The magnetization curve of a spin-½ Heisenberg strip with three sites, one square and four hexagons per cell

Each cell n ∈ ℤ has spins aₙ, bₙ and cₙ of length ½ (ħ = 1), and

H = H₀ − h Sᶻ_total, with H₀ = Σₙ [aₙ·bₙ + aₙ·cₙ + cₙ·aₙ₊₂ + bₙ·bₙ₊₁ + cₙ·cₙ₊₁].

Bound M, the ground state's Sᶻ per cell, for h ≥ 0.

Bounds on energies, M and h are rounded outwards (lower ones down, upper ones up). Widths come from the printed bounds.

Let e(h) be the ground-state energy per cell. At h = 2.4, the translates of

K = 0.5 a₂·b₂ + 0.5 a₃·b₃ + a₂·c₂ + c₁·a₃ + b₂·b₃ + c₁·c₂ − 1.2 aᶻ₂ − 1.2 aᶻ₃ − 1.2 bᶻ₂ − 1.2 bᶻ₃ − 1.2 cᶻ₁ − 1.2 cᶻ₂

add up to H. The lowest sectors of K begin at −2.460 for total Sᶻ = 0 (20 states), −3.031 for 1 (15), −2.926 for 2 (6) and −2.35 for 3 (1). So e(2.4) ≥ −3.031.

Below, L ≤ e comes in the same way from clusters of up to ten spins, with the best added operator that cancels between translates. These are separate certificates, which are not printed, and L(2.4) = −2.785 improves on the bound from K. A matrix-product state with ⟨H₀⟩ ≤ ε and magnetization m (both rounded safely) gives e ≤ U = ε − hm, rounded up. Reversing all spins shows that M ≥ 0 for h > 0. A ground state at h is a trial state at h′, so (h′ − h)M ≤ U(h) − L(h′), and the best h′ on each side gives the last column. A cluster certificate proves M = 1.5 for h > 3.552.

h | ε | m | U | L | proved M
0 | −1.7755 | 0 | −1.7755 | −1.873 | within ±0.20
0.3 | −1.7652 | 0.0621 | −1.7838 | −1.876 | 0 to 0.29
0.6 | −1.7195 | 0.1622 | −1.8168 | −1.894 | 0 to 0.40
0.9 | −1.6357 | 0.2739 | −1.8822 | −1.955 | 0.01 to 0.51
1.2 | −1.5167 | 0.3873 | −1.9814 | −2.054 | 0.14 to 0.62
1.5 | −1.3652 | 0.4995 | −2.1144 | −2.187 | 0.26 to 0.74
1.8 | −1.1747 | 0.6148 | −2.2813 | −2.353 | 0.37 to 0.84
2.1 | −0.9298 | 0.7403 | −2.4844 | −2.557 | 0.49 to 0.96
2.4 | −0.6122 | 0.8812 | −2.727 | −2.785 | 0.62 to 1.11
2.7 | −0.1971 | 1.0438 | −3.0153 | −3.059 | 0.76 to 1.26
3 | 0.243 | 1.1986 | −3.3528 | −3.399 | 0.97 to 1.33
3.3 | 0.6119 | 1.3158 | −3.7302 | −3.768 | 1.11 to 1.40
3.6 | 1.25 | 1.5 | −4.15 | −4.15 | 1.5

The trial magnetization rises at every step of this grid until it saturates.

At h = 1.8, the rows 1.2 and 2.4 give (−2.054 + 2.2813)/0.6 ≤ M ≤ (−2.2813 + 2.785)/0.6. That interval depends on the cluster (a run of sites in the order a₁, b₁, c₁, a₂, …) as follows.

best of up to three clusters of each length, by the sum of both L | L(1.2) | L(2.4) | M(1.8) | width, as a part of saturation | time
c₁…b₃ | −2.461 | −3.031 | 0 to 1.25 | 83% | 0.1 s
c₁…c₃ | −2.29 | −2.888 | 0 to 1.02 | 68% | 0.3 s
b₁…c₃ | −2.149 | −2.852 | 0.22 to 0.96 | 49% | 0.6 s
b₁…a₄ | −2.087 | −2.835 | 0.32 to 0.93 | 41% | 2 s
first table (up to 10 spins) | −2.054 | −2.785 | 0.37 to 0.84 | 31% | 15 s

The rounded table can't prove an exactly flat plateau, but it limits how wide one can be. A state of magnetization M has ⟨H₀⟩ ≥ L + hM for every row of the first table. To be a ground state it must lie at or below every trial energy, which is possible only between the fields listed here for chosen values of M.

M | ⟨H₀⟩ ≥ | lowest h | highest h
0 | −1.873 | 0 | (−1.6357 + 1.873)/0.2739 ≤ 0.87
1/2 | −1.437 | (−1.437 + 1.6357)/(0.5 − 0.2739) ≥ 0.87 | (−0.9298 + 1.437)/(0.7403 − 0.5) ≤ 2.12
1 | −0.359 | (−0.359 + 0.9298)/(1 − 0.7403) ≥ 2.19 | (0.243 + 0.359)/(1.1986 − 1) ≤ 3.04